Charge transfer with four strictly correlated electrons on 8 sites of a square lattice

A finite lattice model has four electrons, at most one per site. The sites are A (0,0), B (1,0), C (2,0), D (3,0), E (7,0), F (5,1), G (6,1), H (7,1):

  A B C D       E
            F G H

The Coulomb pair energy 36/r is rounded to w = 36, 25, 18, 16, 12, 11, 9, 9, 7, 7, 6, 6, 5, 5 at squared distances r² = 1, 2, 4, 5, 9, 10, 16, 17, 25, 26, 36, 37, 49, 50. For 0 ≤ x ≤ 0.85 the mean occupations are ρ = A 1 − x, B 0.95, C 0.7, D 0.5, E 0.15 + x, F 0.25, G 0.25, H 0.2. A plan is a mixture of configurations (lists of occupied sites) with these means, and V(x) is the least mean repulsion of any plan.

The pair energies are
   B  C  D E  F  G  H
A 36 18 12 5  7  6  5
B    36 18 6  9  7  6
C       36 7 11  9  7
D          9 16 11  9
E            16 25 36
F               36 18
G                  36

Lower bounds. For a potential u on the sites, let c be the least of repulsion minus summed u over the 70 configurations. Averaging over a plan gives V(x) ≥ c + Σ u_i ρ_i(x), a line of slope u_E − u_A. Each u below is optimal at the stated x, and a configuration that attains c is in brackets.
1. At x = 0, u = (44, 69, 70, 48, 0, 9, 4, 0) has c = 156 − 231 = −75 (ABCD) and Σuρ = 185.8 − 44x, so V ≥ 110.8 − 44x.
2. At x = 0.85, u = (15, 40, 41, 27, 13, 0, 5, 13) has c = 86 − 95 = −9 (ABDE) and Σuρ = 101 − 2x, so V ≥ 92 − 2x.
3. Lines 1 and 2 cross at x ≈ 0.45, where u = (23, 48, 49, 27, 1, 0, 5, 1) has c = 108 − 121 = −13 (ABCE) and Σuρ = 118 − 22x, so V ≥ 105 − 22x.
4. Lines 1 and 3 cross at x ≈ 0.26, where u = (32, 57, 58, 36, 0, 9, 4, 0) has c = 108 − 147 = −39 (ABCE) and Σuρ = 148 − 32x, so V ≥ 109 − 32x.

Upper bounds. At both ends, and wherever the highest line changes, a plan attains it:
x = 0: 0.25 ABCF + 0.15 ABCD + 0.15 ABCE + 0.15 ABDG + 0.15 ABDH + 0.1 ABCG + 0.05 ACDH costs 0.25·117 + 0.15·156 + 0.15·108 + 0.15·90 + 0.15·86 + 0.1·112 + 0.05·87 = 110.8.
Lines 1 and 4, x = 1.8/12 = 0.15: 0.25 ABCF + 0.15 ABCE + 0.15 ABDG + 0.15 ABDH + 0.15 BCDE + 0.1 ABCG + 0.05 ACDH costs 0.25·117 + 0.15·108 + 0.15·90 + 0.15·86 + 0.15·112 + 0.1·112 + 0.05·87 = 104.2.
Lines 4 and 3, x = 4/10 = 0.4: 0.25 BCEF + 0.15 ABCE + 0.15 ABDG + 0.15 ABDH + 0.15 BCDE + 0.1 ABCG + 0.05 ACDH costs 0.25·85 + 0.15·108 + 0.15·90 + 0.15·86 + 0.15·112 + 0.1·112 + 0.05·87 = 96.2.
Lines 3 and 2, x = 13/20 = 0.65: 0.25 BCEF + 0.25 BCEG + 0.15 ABDE + 0.15 ABDH + 0.15 BCDE + 0.05 ACDH costs 0.25·85 + 0.25·90 + 0.15·86 + 0.15·86 + 0.15·112 + 0.05·87 = 90.7.
x = 0.85: 0.25 BCEF + 0.25 BCEG + 0.2 BDEH + 0.15 BCDE + 0.1 ABDE + 0.05 ACDE costs 0.25·85 + 0.25·90 + 0.2·84 + 0.15·112 + 0.1·86 + 0.05·87 = 90.3.
Mixing neighbouring plans attains it in between, so V is exact throughout. Its greatest sag below its end-to-end chord is 4.95, and relative to that the largest gap was 82% with 2 lines and 28% with 3.

At a kink two potentials are optimal, so their difference stops a combination of counts n from fluctuating:
x | slope | in every optimal plan
0.15 | −44 → −32 | n(EFGH) = 1
0.4 | −32 → −22 | n(EGH) = 1
0.65 | −22 → −2 | 5n(EH) + 2n(DFG) = 7
For any bias b between −22 and −2, V(x) − bx is least at x = 0.65.